Casimir inequalities for a spin-(1, 1, ½, ½, ½) Heisenberg strip with five sites, one square and two hexagons per cell

Each cell n ∈ ℤ has spins aₙ, bₙ, cₙ, dₙ and fₙ of lengths 1, 1, ½, ½ and ½ (ħ = 1), and

H = Σₙ [aₙ·bₙ + aₙ·dₙ + dₙ·bₙ₊₁ + bₙ·cₙ + bₙ·fₙ + cₙ·aₙ₊₁ + fₙ·aₙ₊₁].

Bound the ground-state energy per cell, e, in exact rationals by adding angular momenta.

Bounds and percentage ranges are rounded outwards (lower ends down, upper ends up). The gap and percentages come from the printed bounds.

Averaged over n, let x = ⟨aₙ·bₙ⟩, y = ⟨aₙ·dₙ + dₙ·bₙ₊₁⟩/2 and z = ⟨bₙ·cₙ + bₙ·fₙ + cₙ·aₙ₊₁ + fₙ·aₙ₊₁⟩/4, so that e = x + 2y + 4z. A block here is two groups of spins, with one coupling inside each and one between them. The pairs in a group of total length A add up to [A(A + 1) − Σs(s + 1)]/2, and groups of lengths A ≥ B have a scalar product in [−B(A + 1), AB]. A block's lowest level, averaged over its images under the lattice's symmetries, is a linear inequality on the means, and a linear program combines these.

Single bonds give x ≥ −2, y ≥ −1 and z ≥ −1, so e ≥ −2 − 2 − 4 = −8.

Blocks of three spins:
- b₁·(a₁ + c₁) ≥ −1×(3/2 + 1), so x + z ≥ −5/2 (the last optimum had −3).
- d₁·(a₁ + b₂) ≥ −½×(2 + 1), so y ≥ −3/4 (was −1).
- c₁·(b₁ + a₂) ≥ −½×(2 + 1), so z ≥ −3/4 (was −1).
Then e = (x + z) + 2y + 3z ≥ −5/2 − 3/2 − 9/4 = −25/4 = −6.25. An optimal point is x = −7/4, y = −3/4, z = −3/4.

Blocks of four spins:
- b₁·(a₁ + c₁ + f₁) ≥ −1×(2 + 1), so x + 2z ≥ −3 (was −13/4).
Then e = (x + 2z) + 2y + 2z ≥ −3 − 3/2 − 3/2 = −6. An optimal point is x = −3/2, y = −3/4, z = −3/4.

Blocks of five spins:
- a₂·(c₁ + f₁ + b₂ + d₂) ≥ −1×(5/2 + 1), so x + y + 2z ≥ −7/2 (was −15/4).
Then e = (x + y + 2z) + y + 2z ≥ −7/2 − 3/4 − 3/2 = −23/4 = −5.75. An optimal point is x = −5/4, y = −3/4, z = −3/4. Such blocks of six gain nothing in x, y and z alone.

All two-group blocks of up to six among seven consecutive spins (ordered a₁, b₁, c₁, d₁, f₁, a₂, …), with 15 unknowns, stay at −23/4.

From above, take products of blocks in which two groups at full length are coupled to their least total spin. The projection theorem gives the moments, and a bond between blocks has their product. Periods of 1 and 2 cells were searched.
- Single spins, repeated every two cells: point a₁, c₁, f₁, b₂, d₂ up and b₁, d₁, a₂, c₂, f₂ down. Then x = −1, y = −1/2 and z = −1/2, so e ≤ −4.
- Pairs: nothing lower was found.
- Up to five spins, repeated every two cells: couple d₁ + a₂ + c₂ + f₂ (spin 5/2) with b₂ to total spin 3/2, pointing down, so that, for example, ⟨a₂·b₂⟩ = −7/5, ⟨d₁·b₂⟩ = −7/10, ⟨aᶻ₂⟩ = −21/25, ⟨dᶻ₁⟩ = −21/50 and ⟨bᶻ₂⟩ = 3/5; likewise d₂ + a₃ + c₃ + f₃ with b₃, pointing up. Then x = −7/5, y = (−2×441/1250 − 2×7/10)/4 = −329/625 and z = (−4×7/10 − 4×441/1250)/8 = −329/625, so e ≤ −2849/625 = −4.5584.

Numerically, locally translation-invariant density matrices on 9 spins certify e ≥ −5.546 (0.9 s for the best cluster tried), and a matrix-product state of bond dimension 32 certifies e ≤ −5.267 (2 s). The gap between the rational bounds −23/4 and −2849/625 is 1.19, about 23% of |e| ≈ 5.267. By the numerical bounds, the rational lower bound's own error is 17 to 41% of that gap.

The matrix-product state has x = −1.244, y = −0.653 and z = −0.679 (uncertified). Its excess over −23/4, which includes its own error, is the sum of each inequality's slack times its multiplier:

inequality | slack | multiplier | product
x + y + 2z ≥ −7/2 | 0.245 | 1 | 0.245
y ≥ −3/4 | 0.097 | 1 | 0.097
z ≥ −3/4 | 0.071 | 2 | 0.142

These products, from the rounded means, add up to 0.484.

With coupling J on the z bonds, e = x + 2y + 4Jz. Other blocks then matter too:
- a₁·(b₁ + d₁) ≥ −1×(3/2 + 1), so x + y ≥ −5/2.

J | optimal x, y, z | e ≥
0 to 1/2 | −7/4, −3/4, −1/2 | −13/4 − 2J
1/2 to 4 | −5/4, −3/4, −3/4 | −11/4 − 3J